Ground-state phase diagram of the Ising model on the Shastry–Sutherland lattice

The infinite Shastry–Sutherland lattice has sites (1,−2), (−2,−1), (2,1), (−1,2), repeated with periods (6,0) and (0,6), with metric R² = x² + y². Each site has a spin σ = ±1, and H = Σ J σᵢσⱼ + Σ Y σᵢσⱼσₖσₗ, counting each pair once, with couplings labelled by symmetry class. Y acts on every image of the square (1,−2), (−2,−1), (2,1), (−1,2) (1/2 per site).

class | R² | example | pairs per site
1 | 8 | (4,−1) to (2,1) | 1/2
2 | 10 | (2,1) to (−1,2) | 2
3 | 20 | (−2,−1) to (2,1) | 1

Bound the ground-state energy per site, E₀, for all real J₁, J₂, J₃ and Y.

With spatial averages C = ⟨σᵢσⱼ⟩ and U = ⟨σᵢσⱼσₖσₗ⟩, the energy per site is E = (1/2)J₁C₁ + 2J₂C₂ + J₃C₃ + (1/2)YU. An inequality that holds in every state of a small cluster can be averaged over all the cluster's symmetry images. That makes it a linear constraint on these moments in any configuration, periodic or not. Below, a, b, c, … are the values on a cluster's sites, in order, and brackets give the classes of their pairs.

On the triangle a (2,1), b (−1,2), c (1,4) [bc in class 1; ab, ac in 2], ⟨(b+c−a)²⟩ = 3 + 2C₁ − 4C₂ ≥ 1, as the sum is odd, so L₁ = 1 + C₁ − 2C₂ ≥ 0.
On the sites of L₁, (a+b+c)² ≥ 1 gives L₂ = 1 + C₁ + 2C₂ ≥ 0.
On the square a (1,−2), b (−2,−1), c (2,1), d (−1,2), add these lines, whose means follow the arrows:
  −(ad + bc) → −2C₃
  abcd → U
Over 2⁴ states the least sum is −1, so L₃ = 1 − 2C₃ + U ≥ 0.
On the square a (1,−2), b (−2,−1), c (2,1), d (−1,2) [ab, ac, bd, cd in 2; ad, bc in 3; abcd in U], ⟨(1−a)(1+b)(1+c)(1−d) + (1+a)(1−b)(1−c)(1+d)⟩ = 2 − 8C₂ + 4C₃ + 2U, so L₄ = 1 − 4C₂ + 2C₃ + U ≥ 0.
On the sites of L₄, ⟨(1−a)(1−b)(1−c)(1−d) + (1+a)(1+b)(1+c)(1+d)⟩ = 2 + 8C₂ + 4C₃ + 2U, so L₅ = 1 + 4C₂ + 2C₃ + U ≥ 0.

These, with the obvious 1 − C₁ ≥ 0 and 1 − U ≥ 0, enclose a polytope with 7 vertices. As E is linear, its least value at a vertex bounds E₀ from below.

vertex | k with Lₖ = 0 | C₁ | C₂ | C₃ | U | E
I | 1, 3, 4 | 1 | 1 | 1 | 1 | (J₁ + 4J₂ + 2J₃ + Y)/2
II | 2, 3, 5 | 1 | −1 | 1 | 1 | (J₁ − 4J₂ + 2J₃ + Y)/2
III | 1, 2, 4, 5 | −1 | 0 | −1 | 1 | (Y − J₁ − 2J₃)/2
IV | 3, 4, 5 | 1 | 0 | 0 | −1 | (J₁ − Y)/2
V | 4, 5 | 1 | 0 | −1 | 1 | (J₁ − 2J₃ + Y)/2
VI | 1, 2, 3 | −1 | 0 | 1 | 1 | (2J₃ + Y − J₁)/2
VII | 1, 2, 3, 4, 5 | −1 | 0 | 0 | −1 | (−J₁ − Y)/2

Periodic structures realize these:
I: σ = +1 everywhere.
II: σ = −1 only where x ≡ 0 mod 2 (4-site cell).
III: σ = −1 only where x ≡ 2 mod 3 (4-site cell).
IV: σ = −1 only where x + y ≡ 1, 5 mod 12 (8-site cell).
V: σ = −1 only where x − y ≡ 1 mod 4 (8-site cell).
VI: σ = −1 only where 3x + y ≡ 1, 11 mod 12 (8-site cell).
VII: σ = −1 only at (−2,−1), (2,1), (−1,2), (5,2), with periods (6,6), (6,−6) (8-site cell).

As all 7 are realized, the bound is always exact. A realized vertex is a ground state wherever no adjacent vertex (in brackets) is lower, for example:
V: J₂ + J₃ ≥ 0 (I), J₃ ≥ J₂ (II), J₁ ≤ 0 (III), J₃ ≥ Y (IV).
VI: J₁ + 2J₂ ≥ 0 (I), J₁ ≥ 2J₂ (II), J₃ ≤ 0 (III), J₃ + Y ≤ 0 (VII).
VII: J₁ + 2J₂ + J₃ + Y ≥ 0 (I), J₁ + J₃ + Y ≥ 2J₂ (II), Y ≥ J₃ (III), J₁ ≥ 0 (IV), J₃ + Y ≥ 0 (VI).

The last table starts from the box in which each moment has its own range, and admits the Lₖ by cluster size. It counts the region's vertices and those that a structure realizes. The searches whose results were kept took 0.05 s, with candidate clusters and inequalities already listed.

inequalities | vertices | realized | relative volume
none | 16 | 2 | 8.00
up to 3 sites | 12 | 4 | 4.00
up to 4 sites | 7 | 7 | 1.00